Ground-state bootstrap of two coupled Kerr oscillators with three-photon driving

Bosonic modes a and b have, with no cut-off on the number of quanta,
  H = a†²a² + 2a†a + 0.5(a†³ + a³) + b†²b² + 2b†b + 0.5(b†³ + b³) − 0.25(a†²b² + b†²a²) + 2(a†b + b†a).
Bound its lowest eigenvalue E₀ on both sides.

Bounds, including derived ones, are rounded outwards (lower ones down, upper ones up). Widths and growth factors come from the printed numbers, and keep two significant digits.

H conserves a†a + b†b modulo 3. Means are taken in a ground state, averaged over all phase rotations that fix H, (a, b) → (b, a) and complex conjugation, so they are real. The equations of motion are
  [a, H] = 2a†a² − 0.5a†b² + 1.5a†² + 2a + 2b
  [b, H] = −0.5b†a² + 2b†b² + 1.5b†² + 2a + 2b
Stationarity, ⟨[O, H]⟩ = 0, gives
  O = a³: 6⟨a†a⁴⟩ − 1.5⟨a†a²b²⟩ + 4.5⟨a†²a²⟩ + 12⟨a³⟩ + 6⟨a²b⟩ − 1.5⟨ab²⟩ + 9⟨a†a⟩ + 3 = 0
  O = b³: −1.5⟨b†a²b²⟩ + 6⟨b†b⁴⟩ + 4.5⟨b†²b²⟩ − 1.5⟨a²b⟩ + 6⟨ab²⟩ + 12⟨b³⟩ + 9⟨b†b⟩ + 3 = 0
No operator lowers the ground energy, so ⟨O†[H, O]⟩ ≥ 0:
  O = a: −2⟨a†²a²⟩ + 0.5⟨b†²a²⟩ − 1.5⟨a³⟩ − 2⟨a†a⟩ − 2⟨b†a⟩ ≥ 0
  O = a†: 2⟨a†²a²⟩ − 0.5⟨b†²a²⟩ + 1.5⟨a³⟩ + 6⟨a†a⟩ + 2⟨b†a⟩ + 2 ≥ 0
  O = a†a: ⟨b†²a²⟩ − 4.5⟨a³⟩ − 2⟨b†a⟩ ≥ 0
  O = a†b: 0.5⟨a†b†²a³⟩ + 2⟨a†²b†a²b⟩ − 0.5⟨b†³a²b⟩ − 2⟨a†b†²ab²⟩ + 1.5⟨b†a³b⟩ − 1.5⟨a†ab³⟩ − 2⟨a†b†a²⟩ + 0.5⟨b†²a²⟩ + 4⟨a†b†ab⟩ + 2⟨b†²ab⟩ − 2⟨b†²b²⟩ − 1.5⟨b³⟩ − 2⟨b†a⟩ ≥ 0

By themselves, squares O†O with O above degree 2 add nothing, since their leading terms can't cancel. They count in the rows that impose both ⟨O†O⟩ ≥ 0 and ⟨O†[H, O]⟩ ≥ 0. The table has the least and greatest ⟨H⟩ that the constraints allow, for all O up to a degree, from exactly checked semidefinite duals. The width between them is relative to 0.524, the best upper bound's gain over the best coherent state, whose energy is about 0.

constraints | free moments | lower | upper | width | seconds
squares only | 8 | −0.661 | none | — | 0.04
both, degree 2 | 14 | −0.661 | −0.149 | 0.98 | 0.09
both, degree 3 | 33 | −0.5272 | −0.272 | 0.49 | 0.2
both, degree 4 | 59 | −0.5237052 | −0.356 | 0.32 | 0.7
both, degree 5 | 87 | −0.523700240 | −0.523674 | 5.0×10⁻⁵ | 4

A trial state with 30 oscillator states a mode gives E₀ ≤ −0.523700238. With constraints left out at degree 5, and a looser tolerance that alone can cost up to 6×10⁻⁹, each bound's distance from the opposite end of the best interval, [−0.523700240, −0.523700238], grows by the factor in brackets:

restriction | lower | upper
O above degree 2 only annihilates | −0.5332 (×4.7×10⁶) | −0.245 (×11000)
O above degree 2 has at most one creation operator | −0.52383 (×65000) | −0.329 (×7400)
no O above degree 2 mixes modes | −0.5327 (×4.5×10⁶) | −0.279 (×9300)
⟨O†[H, O]⟩ ≥ 0 only to degree 4, stationarity kept | −0.523700252 (×7.0) | −0.489 (×1300)
⟨O†O⟩ only to degree 4 | −0.52370036 (×61) | −0.52340 (×11)

With ⟨H⟩ at most the trial state's energy, the constraints bound other means, beside uncertified values.

mean of | certified at degree 5 | an optimum with squares only
a†a | [0.55877, 0.55878] | 0.91
a†²a² | [0.19540, 0.19541] | 0.34
a†b + b†a | [−1.03771, −1.03770] | −1.71
a†b†ab | [0.05046, 0.05047] | 0.84

The vacuum gives E₀ ≤ 0. On the Fock states |0, 1⟩, |0, 4⟩, |1, 0⟩, |1, 3⟩, |4, 0⟩,
  H = [2, √6, 2, 0, 0; √6, 20, 0, 4, 0; 2, 0, 2, 0.5√6, √6; 0, 4, 0.5√6, 14, 0; 0, 0, √6, 0, 20],
and the vector (−0.98, 0.14, 1, −0.12, −0.12) gives E₀ ≤ −0.40. The ratio ⟨a†²a²⟩/⟨a†a⟩² is in [0.6258, 0.6259], so the number distribution is narrower than Poisson's. The covariance of a†a and b†b is negative, in [−0.26178, −0.26175].